Two qubits with XY exchange, and one mode with transverse coupling

With Pauli matrices X, Y, Z and an untruncated oscillator a, in units of a's quantum,
H = 0.5(Z₁ + Z₂) + 0.5(X₁X₂ + Y₁Y₂) + a†a + 0.6X₁(a + a†).
Bound the ground energy E from below, by sums of squares and by constraints on the ground state's moments.

Bounds are rounded outwards (lower ones down, upper ones up). Gaps and percentages come from the printed numbers, unless stated otherwise.

H is real and commutes with Z₁Z₂(−1)^(a†a). A Ritz state with up to 8 quanta gives E ≤ −1.26290024, which is S ≈ 0.263 below the uncoupled level at −1.000. Dropping the square A†A with A = 0.6X₁ + a leaves −0.36 + 0.5(Z₁ + Z₂) + 0.5(X₁X₂ + Y₁Y₂), so E ≥ −1.3600, a gap of 0.37 S.

Any other squares A†A may be dropped too, if what remains acts on the qubits alone. Letting A combine a, a† and qubit operators of the same symmetry gives −1.2691, closing 94% of that gap. No single further pair of terms, a Pauli operator times a lowering and a raising operator, gains much.

Pruned and rounded, such a certificate is H = R + Σ Qᵢⱼvᵢ†vⱼ, with Q positive semidefinite and given by its lower triangle:
v = (X₁, iY₁, Z₁X₂, iZ₁Y₂, a, a†),
Q = [0.481; −0.25, 0.239; −0.186, 0.25, 0.291; 0.25, −0.238, −0.25, 0.239; 0.533, −0.074, 0.082, 0.074, 0.975; 0.067, −0.074, −0.082, 0.074, 0, 0.025].
Expanding reproduces H's terms with oscillators, here up to adjoints:
X₁a: 0.533 + 0.067 = 0.6
a†a: 0.975 + 0.025 = 1
iY₁a: 0.074 − 0.074 = 0
Z₁X₂a: 0.082 − 0.082 = 0
iZ₁Y₂a: −0.074 + 0.074 = 0
What remains is R = −1.275, so E ≥ −1.275. This short version closes 88% of the first gap.

Allowing every A that is linear in the oscillator is the same as minimizing ⟨H⟩ over moments of degree 2 with all ⟨A†A⟩ ≥ 0, and gives −1.262981. An eigenstate also has ⟨[H, O]⟩ = 0, which that optimum violates. Of the most violated cases, these four gain most, with shares from unrounded bounds:
[H, Z₁X₂a] = −0.6iY₁X₂ − iY₁a − Z₁X₂a + iZ₁Y₂a − 1.2i(Y₁X₂a² + Y₁X₂a†a) has the mean 0.0030. Imposed alone, it closes 3.3% of what is left.
[H, Z₂a²] = −1.2X₁Z₂a − 2Z₂a² − i(X₁Y₂a² − Y₁X₂a²) has the mean −0.0031. Imposed alone, it closes 1.5% of what is left.
[H, X₁X₂a²] = −1.2X₂a − 2X₁X₂a² + i(X₁Y₂a² + Y₁X₂a²) has the mean −0.0031. Imposed alone, it closes 1.5% of what is left.
[H, iZ₁Y₂a] = 0.6Y₁Y₂ − X₁a + Z₁X₂a − iZ₁Y₂a + 1.2(Y₁Y₂a² + Y₁Y₂a†a) has the mean −0.0022. Imposed alone, it closes under 1% of what is left.
A ground state has ⟨O†[H, O]⟩ ≥ 0 as well, since O cannot lower its energy. One case limits the fourth moment:
O = a²: ⟨1.2X₁a†²a + 2a†²a²⟩ ≤ 0.

In the table O runs over the products whose commutator fits the degree, and ⟨Oᵢ†[H, Oⱼ]⟩ is a positive matrix.
constraints | moments | lower bound | gap/S | time
degree 2: squares | 27 | −1.262981 | 3.1e-4 | 10 ms
and [H, O] | 27 | −1.262943 | 1.6e-4 | 10 ms
and O†[H, O] | 27 | −1.262943 | 1.6e-4 | 30 ms
degree 4: squares alone | 65 | −1.262981 | 3.1e-4 | 40 ms
and O†[H, O] for O = a² | 65 | −1.2629050 | 1.8e-5 | 30 ms
and [H, O] | 65 | −1.2629033 | 1.2e-5 | 20 ms
and O†[H, O] | 65 | −1.26290025* | 3.8e-8 | 90 ms
*Proved, but the solver was too inaccurate to tell whether these constraints give more.
Squares of degree 4 alone gain nothing, as their quartic terms cannot cancel. The solver's residuals are bounded with the ground state's ‖aᵏψ‖ ≤ 0.6ᵏ, which follows from taking those powers for O. Maximizing ⟨H⟩ under the last row's constraints gives E ≤ −1.2629002 with no trial state.

With ⟨H⟩ held below the Ritz bound, the sixth row encloses these moments of the equal mixture of ground states:
moment | first row's optimum (uncertified) | proved
⟨Z₁⟩ | −0.368 | [−0.69, −0.04]
⟨Z₂⟩ | −0.587 | [−0.91, −0.26]
⟨X₁X₂⟩ | −0.587 | [−0.91, −0.26]
⟨Y₁Y₂⟩ | −0.368 | [−0.69, −0.04]
⟨X₁a⟩ | −0.474 | [−0.4736, −0.4735]
⟨a²⟩ | 0.284 | [0.2841, 0.2842]
⟨a†a⟩ | 0.261 | [0.2609, 0.2610]